Spin-polarized electrons in the n = 0 Landau level at ν = 1/5 with finite-thickness Coulomb repulsion: bounds in the thermodynamic limit

Spin-polarized electrons are restricted to the n = 0 Landau level of the infinite plane, at filling ν = 1/5. In units of the magnetic length ℓ and e²/ℓ, the potential's Fourier transform is 2πf(q)/q with f = (8 + (9/2) q + (3/4) q²)/[8(1 + (1/2) q)³], the level's form factor is F(q) exp(−q²/4) with F = 1, and a uniform background cancels the q = 0 term. Bound e, the least energy per particle of a translation-invariant state.

Bounds are rounded outwards (lower ones down, upper ones up). Gaps come from the printed numbers.

A full level has the exchange energy −X, with X = ½∫ f F² exp(−q²/2) dq ≈ 0.38237 (rounded up), and uniform Hartree–Fock has e₀ = −νX ≈ −0.0765. Fourier components b_G of the local filling add Σ b_G² U(G)/(2ν), where U is the direct minus the exchange potential. These periodic states (the crystals are triangular), averaged over translations, bound e from above. Each shows its first shells with |b_G| > 0.002, with U at the unrounded G, and r collects the other shells and the rounding.
Stripes of wave number 1.2, G ≈ 1.20, 2.40, 3.60: e₀ + (5/2)·[2·0.187²·(−0.439) + 2·0.151²·(−0.393) + 2·0.101²·(−0.274) + r] ≤ −0.217, with r ≈ −0.002.
Electron crystal, G ≈ 1.20, 2.09, 2.41: e₀ + (5/2)·[6·0.139²·(−0.440) + 6·0.067²·(−0.432) + 6·0.047²·(−0.392) + r] ≤ −0.2492, with r ≈ −0.00125.
Two-electron bubbles, G ≈ 0.85, 1.48, 1.70: e₀ + (5/2)·[6·0.137²·(−0.247) + 6·0.053²·(−0.474) + 6·0.027²·(−0.470) + r] ≤ −0.192, with r ≈ −0.0085.
Three-electron bubbles, G ≈ 0.70, 1.20, 1.39: e₀ + (5/2)·[6·0.136²·(−0.046) + 6·0.050²·(−0.440) + 6·0.023²·(−0.470) + r] ≤ −0.135, with r ≈ −0.0104.

The pair projector on relative angular momentum m has the Fourier transform 4π L_m(q²) exp(−q²/2), with Laguerre's L_m. A positive-definite interaction costs at least its Hartree energy less its self-energy, which for that projector is ν − (−1)^m per particle. Pairs with even m don't occur, so their energies can be changed freely, and the others can be lowered. So add any pair energies w_m with w_m ≤ 0 for odd m and P(q) = f F² + 2q Σ w_m L_m(q²) ≥ 0 for q ≥ 0. Then e ≥ −X − (4/5) Σ_even w_m + (6/5) Σ_odd w_m.
With w₀, …, w₂ = −0.176, −0.04, 0, Σ w_m L_m(x) = −0.216 + 0.04 x, at x = q². An exact root count shows P ≥ 0, with a local minimum of 0.0031 at q ≈ 1.57. So e ≥ −0.38237 + (−4/5)·(−0.176) + (6/5)·(−0.04) ≥ −0.2896.
With w₀, …, w₆ = −0.2658, −0.0893, −0.0359, −0.015, −0.0052, −0.0015, 0.0001, Σ w_m L_m(x) = −0.4126 + 0.2338 x − 0.1256 x²/2! + 0.0488 x³/3! − 0.0112 x⁴/4! + 0.0009 x⁵/5! + 0.0001 x⁶/6!, at x = q². An exact root count shows P ≥ 0, with local minima of 0.00027 at q ≈ 1.24, 0.0012 at q ≈ 2.37 and 0.25 at q ≈ 3.55. So e ≥ −0.38237 + (−4/5)·(−0.3068) + (6/5)·(−0.1058) ≥ −0.2639.

The table gives the best such bound, with w_m to six places, as more m are used, so its rows are separate certificates that can beat the more coarsely rounded working above. It also describes the dual optimum (uncertified): the rings where P = 0, which carry all its structure factor, and its pairs per particle in each channel, which would be 2/5 without correlations.
m ≤ | e ≥ | gap | first rings, q | pairs, m = 1, 3, … | time
0 | −0.3824 | 77% | – | – | 0.1 s
2 | −0.2888 | 23% | 1.58 | 0 | 0.1 s
4 | −0.2687 | 11% | 1.32, 2.75 | 0, 0 | 0.3 s
6 | −0.2634 | 8.2% | 1.24, 2.38, 3.71 | 0, 0, 0 | 0.3 s
8 | −0.2625 | 7.7% | 1.22, 2.27, 3.38 | 0, 0, 0, 6×10⁻⁵ | 0.4 s
12 | −0.2625 | 7.7% | 1.22, 2.26, 3.37 | 0, 0, 0, 0.05 | 0.4 s
20 | −0.2622 | 7.5% | 1.21, 2.17, 2.67 | 0, 0, 0, 0.42 | 0.7 s
32 | −0.2621 | 7.5% | 1.20, 2.05, 2.41 | 0, 0, 0, 0.48 | 0.9 s
So −0.2621 ≤ e ≤ −0.2492, with the lower bound from the row m ≤ 32, whose own certificate isn't printed. Gaps are shares of e₀ − (−0.2492) = 0.1727, and include the trial state's error.

Other fillings, with m ≤ 20:
ν | e ≥ | e ≤ | best state tried
1/6 | −0.2460 | −0.2360 | electron crystal
1/4 | −0.2823 | −0.2643 | electron crystal
1/3 | −0.3079 | −0.2813 | electron crystal
2/5 | −0.3232 | −0.2909 | electron crystal
1/2 | −0.3409 | −0.3024 | electron crystal